Two electrons on a 4-sphere, between two solvable couplings

Two electrons on the surface of a 4-sphere in ℝ⁵ have H = −½(∇₁² + ∇₂²) + V, with V = 15/r along the chord r, for unit radius. For a radius of 15 bohr the energy is E/225 hartree. E is the lowest level of symmetry ¹Fᵉ, whose states are functions of r times (ζ₁z₂ − ζ₂z₁)(ζ₁² − ζ₂²), with ζ = x + iy.

Bounds are rounded outwards (lower ones down, upper ones up), and λ's fraction of the way between the solvable couplings is rounded down. Relative errors come from the printed numbers.

Write the state as f(r) times the free state with orbital momenta 1 and 3. On f, H = 11 + K + V, and means ⟨…⟩ have the weight r⁷(4 − r²)³ on [0, 2]. Here Krᵏ = ¼k(k + 14) rᵏ − k(k + 6) rᵏ⁻². With V = λ/r and ε = E − 11, f = Σcₖrᵏ needs k(k + 6)cₖ = λcₖ₋₁ + [¼(k − 2)(k + 12) − ε]cₖ₋₂, with c₀ = 1.

To end at degree 2 the series needs ε = 8, and then c₁ = (1/7)λ, c₂ = −1/2 + (1/112)λ² and c₃ = −(31/756)λ + (1/3024)λ³. The largest zero of c₃, λ² = 124, λ ≈ 11.13553, gives the nodeless ground state f ≈ 1 + 1.591r + 0.6071r².

To end at degree 3 the series needs ε = 51/4, and then c₁ = (1/7)λ, c₂ = −51/64 + (1/112)λ², c₃ = −(311/4032)λ + (1/3024)λ³ and c₄ = 969/10240 − (241/80640)λ² + (1/120960)λ⁴. The largest zero of c₄, λ² = 723/4 + √(84897/4), λ ≈ 18.06752, gives likewise f ≈ 1 + 2.581r + 2.118r² + 0.5568r³.

ε(λ) is concave, being a minimum of linear functions, and λ = 15 lies at least 0.55748 of the way from 11.13553 to 18.06752, so ε ≥ 8 + 0.55748 × 19/4 ≥ 10.648. The two exact states, used as trial states, give the tangents 8 + 3.86447 × 0.695776 ≤ 10.689 and 51/4 − 3.06752 × 0.675666 ≤ 10.678, whose slopes are their means of 1/r.

At λ = 15 itself, take ε = 10.45, the best from a scan, and stop at degree 3, working with exact coefficients and rounding only for display:
f ≈ 1 + (15/7)r + 1.3558r² + 0.22148r³
(K + V − 10.45)f ≈ 0.0004539r² + 0.5094r³.
Both are positive, so Barta gives ε ≥ 10.45.
With 12.4 and degree 2:
f ≈ 1 + (15/7)r + 1.2339r²
(K + V − 12.4)f ≈ −0.02679r − 5.429r².
Their signs differ everywhere, so the mean energy is lower and ε ≤ 12.4.

⟨Krᵏ⟩ = 0 and ⟨r⟩ = 1792/1287 give ⟨r²⟩ = 2, ⟨r³⟩ = 7168/2431, ⟨r⁴⟩ = 40/9, ⟨r⁵⟩ = 28672/4199 and ⟨r⁶⟩ = 32/3. So Barta's unrounded f has ⟨f²⟩ ≈ 57.026, mean 10.45 + 0.2153409 and variance 0.002221. The series ends at degree 4 with one change of sign at λ ≈ 12.69, where the second level is therefore at least 18, and it rises with λ, so Temple subtracts 0.002221/(18 − 10.6653409).

Against the estimate ε ≈ 10.66509700 from 14 powers:
method | ε | relative error
chord | ≥ 10.648 | 0.16%
series of degree 3 | ≥ 10.45 | 2.0%
Temple | ≥ 10.665038 | 0.00055%
better tangent | ≤ 10.678 | 0.12%
series of degree 2 | ≤ 12.4 | 16%
mean of Barta's f | ≤ 10.66535 | 0.0024%
Hence 21.665038 ≤ E ≤ 21.66535.